The head of the 1 ← 0 band of ²⁴Mg¹²C

For the ³Σ⁻ state of ²⁴Mg¹²C, with electron spin ignored, let ρ = r/(2.093 Å) > 0 be the scaled bond length and z = 1 − 1/ρ. At rotational quantum number J, in cm⁻¹,

H_J = 0.4811(−d²/dρ² + J(J + 1)/ρ²) + V, V = 140200z² − 174000z³ − 228000z⁴ − 219000z⁵ + 2600000z⁶.

The constant B = 0.4811 belongs to the reduced mass 7.9983 u. V was fitted to B3LYP/def2-TZVPP energies from 1.79 to 2.69 Å (rms error 4 cm⁻¹ about its unrounded minimum) and made to keep a single well outside that range; the rounded numbers define H_J.

Its eigenvalues are E(v, J), v = 0, 1, …. The R branch has lines R(J) = E(1, J + 1) − E(0, J). Find a J at which they stop rising and turn back, and prove it. All claims are about this model, not about experiment.

Bounds, including derived ones, are rounded outwards (lower ones down, upper ones up). Widths come from the rounded bounds, not all of which are printed.

An uncertified grid solution has rotational constants B₀ = 0.478070 and B₁ = 0.471900. With m = J + 1 the lines are then near 507.80 + 0.94997m − 0.00617m², highest at J ≈ 76.0. The centrifugal term −4Dm³, with D = 0.4811²/140200 = 1.65×10⁻⁶, moves this to 68.3, and the grid's own lines peak at J = 65. A proof needs opposite signs for

R(65) − R(64) = E(1, 66) − E(1, 65) − E(0, 65) + E(0, 64),
R(66) − R(65) = E(1, 67) − E(1, 66) − E(0, 66) + E(0, 65).

Upper bounds alone decide neither. Sharp lower bounds up to v = 1 need a rough one on v = 2. Sturm's theorem gives V ≥ 76800(z + 0.009)² − 17 on z < 1. This Kratzer potential has the exact levels 76800·1.009²·(1 − g/n²) − 17, with g = 76800/0.4811 = 159634.172 and n = v + ½ + √(g + (J + ½)²). Hence E(2, 64) ≥ 2901.7 (n = 407.215235), E(2, 65) ≥ 2961 (n = 407.375810), E(2, 66) ≥ 3021.1 (n = 407.538790) and E(2, 67) ≥ 3082.1 (n = 407.704173).

At J = 66, the 2 functions ρ^(519 + k) exp(−507ρ), k = 0, 1, have Ritz values θ = 2339.50, 2819.67, rounded up. The residuals (H − θᵢ)φᵢ of the Ritz vectors have the Gram matrix

G ≈ [182.0, −71.58; −71.58, 685.0].

The distances to 3021.1 are d = 681.6, 201.4. Lehmann's lower bounds are the eigenvalues of the matrix form of Temple's formula,

θᵢδᵢⱼ − Gᵢⱼ/√(dᵢdⱼ) ≈ [2339.23, 0.19; 0.19, 2816.26],

namely E(0, 66) ≥ 2339.22 and E(1, 66) ≥ 2816.26.

The table's first two rows take their upper bounds from ρ^519 to ρ^520, times exp(−507ρ), and each later row adds one power at either end. Widths of enclosures are relative to 2B = 0.9622, the spacing of lines near the band's origin. Bounds that are not printed are kept to 7 decimals. Lehmann's times leave out optimizing the Kratzer potential and the exponents.

lower bounds | width of E(0, 66) | width of E(1, 66) | R(65) − R(64) | R(66) − R(65) | time
Kratzer | 6380% | 17500% | [−230, 231] | [−230, 231] | 200 ms
Lehmann, 2 functions | 29% | 354% | [−3.8, 3.8] | [−3.8, 3.8] | 30 ms
Lehmann, 4 functions | 0.21% | 340% | [−3.3, 3.4] | [−3.3, 3.3] | 30 ms
Lehmann, 6 functions | 0.035% | 0.82% | [0.003, 0.020] | [−0.014, 0.003] | 30 ms
Lehmann, 8 functions | 8.3×10⁻⁵% | 0.088% | [0.0109, 0.0126] | [−0.0064, −0.0045] | 40 ms
Lehmann, 10 functions | 2.1×10⁻⁵% | 0.0017% | [0.011800, 0.011831] | [−0.005404, −0.005368] | 50 ms
Lehmann, 12 functions | 1.0×10⁻⁵% | 5.2×10⁻⁵% | [0.0118156, 0.0118167] | [−0.0053857, −0.0053845] | 60 ms

Both signs are first decided with 8 functions. The last row gives

J | E(0, J) | E(1, J + 1) | R(J)
64 | [2217.8899486, 2217.8899487] | [2758.8641614, 2758.8641618] | [540.9742127, 540.9742132]
65 | [2278.1944363, 2278.1944364] | [2819.1804652, 2819.1804657] | [540.9860288, 540.9860294]
66 | [2339.3680824, 2339.3680825] | [2880.3487262, 2880.3487267] | [540.9806437, 540.9806443]

So the R branch of ²⁴Mg¹²C turns back at J = 65, about 33.2 cm⁻¹ above the band's origin. The rigid estimate 76.0 is 11 lines too late, and the corrected one, 68.3, is 3 lines too late.

Gaps and ratios use the printed bounds unless stated. Intermediate decimals and uncertified values are each rounded from full precision.